Two-electron density-matrix bounds for ScSi, (7e, 10o)

The bond length is set to 2.40 Å. H is the Coulomb Hamiltonian of 7 electrons in the 10 natural orbitals of a ²B₂ CASSCF/cc-pVDZ solution, with 14 inner orbitals (8 a₁, 3 b₁, 3 b₂) kept full. This finite model is defined by its integrals in double precision, and its lower bounds say nothing about the continuum.

Orbitals (C2v labels; main atomic weights; outer means beyond the valence shells):
1 (a₁): Si 3sσ
2 (b₁): π; Sc 3d 53%, Si 3p 45%
3 (a₁): σ; Si 3p 46%, Sc 4s 43%
4 (b₂): Si 3pπ
5 (a₁): σ*; Si 3p 45%, Sc 4s 40%, non-valence 13%
6 (b₁): π*; Si 3p 53%, Sc 3d 46%
7 (b₂): partly outer π
8 (a₁): outer σ
9 (a₁), 10 (a₂): outer Si dδ

The determinant Φ with occupations |2221000000⟩ and unpaired spins up lies at −1048.5290 hartree. E is H's lowest doublet eigenvalue, in millihartree (mEh) from there, and −E will be called the correlation energy. How closely does each positivity condition bound E, and what does it forbid?

Energy bounds are rounded outwards (lower ones down, upper ones up). The gaps and percentages that follow come from the printed numbers, and are rounded down where marked ≥.

⟨H⟩ is linear in the one- and two-electron density matrices (the moments), so its minimum under conditions that every state obeys is a lower bound, here certified in interval arithmetic. The minimizing moments are called the optimum. With annihilators a, occupations n = a†a and their total N, ⟨B†B⟩ ≥ 0 for any linear combination B of monomials aa (D), a†a† (Q) or a†a (G). For aaa (T1) or a†aa (T2), the three-electron terms cancel in ⟨B†B + BB†⟩ ≥ 0. T2′ is ⟨B†B + CC†⟩ ≥ 0, where C is of type a†aa and B adds single annihilators to it. The moments are averaged over the doublet (Ψ's below, too), and obey the sum rules ⟨S²⟩ = 3/4 and ⟨X(N − 7)⟩ = 0 for X = 1 or a†a. So the 7 electrons form 15/2 singlet and 27/2 triplet pairs, and the 13 holes 24 and 54. The 755 distinct moments fill blocks of these sizes.
operators | A₁ | A₂ | B₁ | B₂
D, Q, spin 0 | 22 | 9 | 12 | 12
D, Q, spin 1 | 12 | 9 | 12 | 12
G, spin 0 | 34 | 18 | 24 | 24
G, spin 1 | 34 | 18 | 24 | 24
T1, spin 1/2 | 93 | 73 | 82 | 82
T1, spin 3/2 | 24 | 32 | 32 | 32
T2, spin 1/2 | 284 | 220 | 248 | 248
T2, spin 3/2 | 117 | 105 | 114 | 114

H couples Φ by V = 83 mEh to a function with occupations |2201200000⟩ that lies Δ = 156 above it, so those two alone reach about Δ/2 − √(V² + Δ²/4) = −36. Full CI (3,460 ²B₂ functions) gives a state Ψ with the leading weights |2221000000⟩ 0.621, |2201200000⟩ 0.100, |2021020000⟩ 0.087, |2211100000⟩ 0.056, |2121010000⟩ 0.027, |2111110000⟩ 0.020 and occupations 1.954, 1.685, 1.630, 0.990, 0.363, 0.311, 0.026, 0.018, 0.013, 0.012. Another doublet lies only about 41 mEh higher, so an optimum may resemble a mixture of states more than Ψ. Ψ proves E ≤ −150.27 and is numerically exact, so a lower bound's gap to that is its own slack. Among cheaper upper bounds, CISD (152 functions) gives −123, CISDT (740 functions) gives −133.3 and CISDTQ (1,925 functions) gives −148.79, with excitations counted by orbital occupations.

In the ladder, Pauli caps each spin orbital at one electron. An eigenvalue is the least value of a condition's mean square over B with coefficients of norm 1, and the last column has those below −10⁻⁵ of the next two conditions, at each optimum.
conditions | E ≥ | gap | gap over −E | seconds | eigenvalues
D | −1981 | 1830.73 | 1218% | 0.2 | Q −2.5, G −8.6
D+Pauli | −1478 | 1327.73 | 884% | 0.3 | Q −1.0, G −4.4
DQ | −796 | 645.73 | 430% | 0.3 | G −1.6, T1 −0.47
DG | −195.9 | 45.63 | 30% | 0.4 | Q −0.10, T1 −0.11
DQG | −191.3 | 41.03 | 27% | 0.4 | T1 −0.042, T2 −0.058
DQG+T1 | −183.4 | 33.13 | 22% | 1.1 | T2 −0.021, T2′ −0.037
DQG+T2 | −164.51 | 14.24 | 9.5% | 7.6 | T1 −0.0063, T2′ −0.013
DQG+T1+T2 | −164.30 | 14.03 | 9.3% | 8.8 | T2′ −0.013
DQG+T1+T2′ | −153.80 | 3.53 | 2.3% | 9.2 | –

D alone lets orbital 1 [Si 3sσ] hold 2.57 electrons, and Pauli closes 27% of the D gap.

The D+Pauli optimum violates Q, for example on orbital 1 [Si 3sσ]. For B = a†₁↑a†₁↓, B†B = (1−n₁↑)(1−n₁↓) = 1 − n₁↑ − n₁↓ + n₁↑n₁↓ has the mean 0.004 in Ψ, but −0.873 in that optimum. In all, Q closes 51% of the D+Pauli gap. Imposing this inequality alone gives E ≥ −1467, or 1.6% of the gain from Q.

The DQ optimum violates G, for example on orbital 4 [Si 3pπ]. For B = a†₄↑a₄↓, B†B = (1−n₄↑)n₄↓ = n₄↓ − n₄↑n₄↓ has the mean 0.486 in Ψ, but −0.491 in that optimum. In all, G closes 94% of the DQ gap. Imposing this inequality alone gives E ≥ −794, or 0.3% of the gain from G.

The DG optimum violates Q, for example on orbital 4 [Si 3pπ]. For B = a†₄↑a†₄↓, B†B = (1−n₄↑)(1−n₄↓) = 1 − n₄↑ − n₄↓ + n₄↑n₄↓ has the mean 0.019 in Ψ, but −0.027 in that optimum. In all, Q closes 10% of the DG gap. Imposing this inequality alone gives E ≥ −195.7, or 4.3% of the gain from Q.

The DQG optimum violates T1, for example on orbitals 2 [π] and 6 [π*]. For B = a₆↑a₂↓a₂↑ (braces are anticommutators), {B†, B} = n₂↑n₂↓n₆↑ + (1−n₂↑)(1−n₂↓)(1−n₆↑) = 1 − n₂↑ − n₂↓ − n₆↑ + n₂↑n₂↓ + n₂↑n₆↑ + n₂↓n₆↑ has the mean 0.003 in Ψ, but −0.014 in that optimum. In all, T1 closes 19% of the DQG gap. Imposing this inequality alone gains next to nothing. All of T1 on these 2 orbitals gives E ≥ −191.1, or 2.5% of the gain from T1.

The DQG optimum violates T2, for example on orbitals 2 [π], 5 [σ*] and 6 [π*]. Take B₁ = a†₅↑a₆↑a₂↑ and B₂ = a†₅↓a₆↑a₂↓.
rounded mean of | Ψ | DQG
{B₁†, B₁} = n₂↑(1−n₅↑)n₆↑ + (1−n₂↑)n₅↑(1−n₆↑) = n₅↑ − n₂↑n₅↑ + n₂↑n₆↑ − n₅↑n₆↑ | 0.027 | 0.003
{B₂†, B₂} = n₂↓(1−n₅↓)n₆↑ + (1−n₂↓)n₅↓(1−n₆↑) | 0.013 | −0.001
{B₁†, B₂} = −[n₆↑ + (1−n₆↑)]a†₂↑a†₅↓a₅↑a₂↓ = −a†₂↑a†₅↓a₅↑a₂↓ | 0.001 | −0.016
The last column's −0.001 for B₂ is already impossible, and the cross term makes it worse. For B = B₁ + B₂, ⟨B†B + BB†⟩ = 0.003 − 0.001 − 2×0.016 = −0.030, against 0.042 in Ψ. In all, T2 closes 65% of the DQG gap. Imposing this 2×2 block alone gains next to nothing. All of T2 on these 3 orbitals gains next to nothing.

The DQG+T1 optimum violates T2, for example on orbitals 1 [Si 3sσ] and 4 [Si 3pπ]. For B = a†₁↓a₄↑a₁↑, {B†, B} = n₁↑(1−n₁↓)n₄↑ + (1−n₁↑)n₁↓(1−n₄↑) = n₁↓ − n₁↑n₁↓ + n₁↑n₄↑ − n₁↓n₄↑ has the mean 0.019 in Ψ, but −0.007 in that optimum. In all, T2 closes 58% of the DQG+T1 gap. Imposing this inequality alone gives E ≥ −182.9, or 2.6% of the gain from T2. All of T2 on these 2 orbitals gives E ≥ −182.9, or 2.6% of that gain.

T2′ closes 75% of the DQG+T1+T2 gap. Its eigenvalue −0.013 at that optimum belongs to B = 0.75 a₁↑ − 0.16 n₃↑a₁↑ − 0.15 n₅↑a₁↑ − 0.15 n₂↑a₁↑ − 0.14 n₅↓a₁↑ + …

The optima's moments, here and above, are uncertified. In this selection, n with no arrow counts both spins, and S is an orbital's spin.
rounded mean of | Ψ | DQG+T1+T2′ | DQG+T1 | DQG | DQ
n₁ | 1.954 | 1.947 | 1.939 | 1.934 | 1.475
n₂ | 1.685 | 1.677 | 1.620 | 1.618 | 1.237
n₃ | 1.630 | 1.630 | 1.613 | 1.629 | 1.098
n₄ | 0.990 | 0.999 | 1.045 | 1.043 | 1.132
n₅ | 0.363 | 0.358 | 0.372 | 0.361 | 0.777
n₆ | 0.311 | 0.312 | 0.309 | 0.305 | 0.628
n₇ | 0.026 | 0.030 | 0.037 | 0.041 | 0.352
n₈ | 0.018 | 0.020 | 0.025 | 0.029 | 0.191
n₉ | 0.013 | 0.014 | 0.020 | 0.019 | 0.058
n₁₀ | 0.012 | 0.013 | 0.020 | 0.020 | 0.053
a†₅↑a†₅↓a₃↓a₃↑ | −0.310 | −0.308 | −0.307 | −0.340 | −0.071
a†₆↑a†₆↓a₂↓a₂↑ | −0.309 | −0.305 | −0.298 | −0.314 | −0.252
a†₇↑a†₇↓a₁↓a₁↑ | −0.028 | −0.031 | −0.062 | −0.065 | 0.236
S₃·S₄ | −0.035 | −0.032 | −0.016 | 0.004 | −0.053
S₄·S₅ | −0.034 | −0.033 | −0.016 | −0.017 | 0.002

So −153.80 ≤ E ≤ −150.27. CISD provably holds at least 123/191.3 ≥ 64.2% of the correlation energy by DQG, and 123/153.80 ≥ 79.9% by DQG+T1+T2′.